The one-dimensional soft-Coulomb model of [He–H–H–H–H]²⁺

Four electrons on a continuous line repel by w(r) = 1/√(r² + 1), in atomic units. Fixed nuclei of charges 2, 1, 1, 1 and 1 at x = −4.75, −2.75, −0.25, 2.75 and 4.75 attract each with v(x) = −2/√((x + 4.75)² + 1) − 1/√((x + 2.75)² + 1) − 1/√((x + 0.25)² + 1) − 1/√((x − 2.75)² + 1) − 1/√((x − 4.75)² + 1). E is the lowest singlet, and E′ the lowest triplet. Nuclear repulsion is not included.

Bounds, including those on v and orbital energies, are rounded outwards (lower ones down, upper ones up). Gaps come from the printed numbers.

Cutting the line at ±13 with Neumann conditions can only lower E, and v ≥ −0.536 outside. With one, two, three or four electrons out there, their repulsion dropped and the rest bounded as below, the energy is at least −6.092 − 0.536 = −6.628, −4.451 − 2 × 0.536 = −5.523, −2.531 − 3 × 0.536 = −4.139 or −4 × 0.536 = −2.144. So a lower bound for |x| < 13 holds on the whole line, up to −6.628.

At the nuclei, v(−4.75) = −2 − 1/√5 − 1/√21.25 − 1/√57.25 − 1/√91.25 = −2.901, v(−2.75) = −2/√5 − 1 − 1/√7.25 − 1/√31.25 − 1/√57.25 = −2.577, v(−0.25) = −2/√21.25 − 1/√7.25 − 1 − 1/√10 − 1/√26 = −2.318, v(2.75) = −2/√57.25 − 1/√31.25 − 1/√10 − 1 − 1/√5 = −2.207 and v(4.75) = −2/√91.25 − 1/√57.25 − 1/√26 − 1/√5 − 1 = −1.985. Inside the cuts, orbitals 1 to 6 have energies of at least −2.531, −2.144, −1.975, −1.801, −1.518, −1.299. Dropping w gives E ≥ −2 × 2.531 − 2 × 2.144 = −9.350.

A preliminary trial state gives E ≤ −7.27. Bazley's inequality w ≥ P[P(w + c)⁻¹P]⁻¹P − c holds for any projection P and shift c > 0. If P keeps the orbital products with energy under the cutoff −7.27 + 6c, all others stay at or above −7.27, and a finite matrix gives the bound. Projected singly, the pairs in the orbitals (1,1,2,2), even or odd under exchange, would trade means for harmonic means:
pair | number | ⟨w⟩ | 1/⟨1/(w + 0.02)⟩ − 0.02
(1,1) even | 1 | 0.700 | 0.614
(1,2) odd | 3 | 0.423 − 0.077 ≈ 0.346 | 0.293
(1,2) even | 1 | 0.423 + 0.077 ≈ 0.500 | 0.363
(2,2) even | 1 | 0.519 | 0.376
First order is about −9.350 + 0.700 + 3 × 0.346 + 0.500 + 0.519 ≈ −6.593. The cutoff −7.15 keeps 132 singlets and gives −7.297. The best trial state's main configurations in the first eight orbitals have these uncertified weights.
orbitals | energy | in that matrix's lowest state | in the best trial state
(1,1,2,3) | −2 × 2.531 − 2.144 − 1.975 = −9.181 | 0.5571 | 0.5519
(1,1,2,4) | −2 × 2.531 − 2.144 − 1.801 = −9.007 | 0.1171 | 0.1146
(1,1,2,2) | −2 × 2.531 − 2 × 2.144 = −9.350 | 0.1102 | 0.1085
(1,1,3,3) | −2 × 2.531 − 2 × 1.975 = −9.012 | 0.0813 | 0.0839
(1,1,2,5) | −2 × 2.531 − 2.144 − 1.518 = −8.724 | 0.0323 | 0.0315
(1,1,4,4) | −2 × 2.531 − 2 × 1.801 = −8.664 | 0.0235 | 0.0241
(1,1,3,6) | −2 × 2.531 − 1.975 − 1.299 = −8.336 | 0.0117 | 0.0124
all others | – | 0.0668 | 0.0731

Rayleigh–Ritz with walls at ±13 gives upper bounds, and gaps are relative to w's effect, 2.07.
c | cutoff | Neumann states | lower | upper | gap | time
0.02 | −7.15 | 132 | −7.297 | −7.281 | 0.77% | 0.11 s
0.15 | −6.37 | 369 | −7.2897 | −7.2840 | 0.28% | 0.22 s
0.3 | −5.47 | 964 | −7.2871 | −7.2847 | 0.12% | 0.82 s
So −7.2871 ≤ E ≤ −7.2847. Removing electrons in turn (the least spin is lowest, by Lieb–Mattis) leaves [He–H–H–H–H]³⁺ in [−6.09024, −6.08971], costing 1.19446 to 1.19739, then [He–H–H–H–H]⁴⁺ in [−4.45034, −4.45033], costing 1.63937 to 1.63991, then [He–H–H–H–H]⁵⁺ in [−2.53048, −2.53047], costing 1.91985 to 1.91987.

The same method encloses the other state.
state | bound without w (inside the cuts) | main orbitals and weight | lower | upper | minus E
lowest triplet | −9.181 | (1,1,2,3), 53% | −7.2520 | −7.2494 | [0.0327, 0.0377]

Moving the five nuclei gives:
spacings | nuclear repulsion | that plus E | E′ − E (≥ 0 by Lieb–Mattis)
1, 1.5, 2, 1 | 5.4655 | [−3.5752, −3.5716] | [0.2093, 0.2170]
1.5, 2, 2.5, 1.5 | 4.2491 | [−3.7925, −3.7896] | [0.0867, 0.0950]
2, 2.5, 3, 2 | 3.44398 | [−3.8432, −3.8407] | [0.0327, 0.0377]
2.5, 3, 3.5, 2.5 | 2.8839 | [−3.8255, −3.8202] | [0.0079, 0.0189]
3.5, 4, 4.5, 3.5 | 2.1667 | [−3.7273, −3.7187] | [0, 0.0109]
So along this path the total has a local minimum between (1.5, 2, 2.5, 1.5) and (2.5, 3, 3.5, 2.5).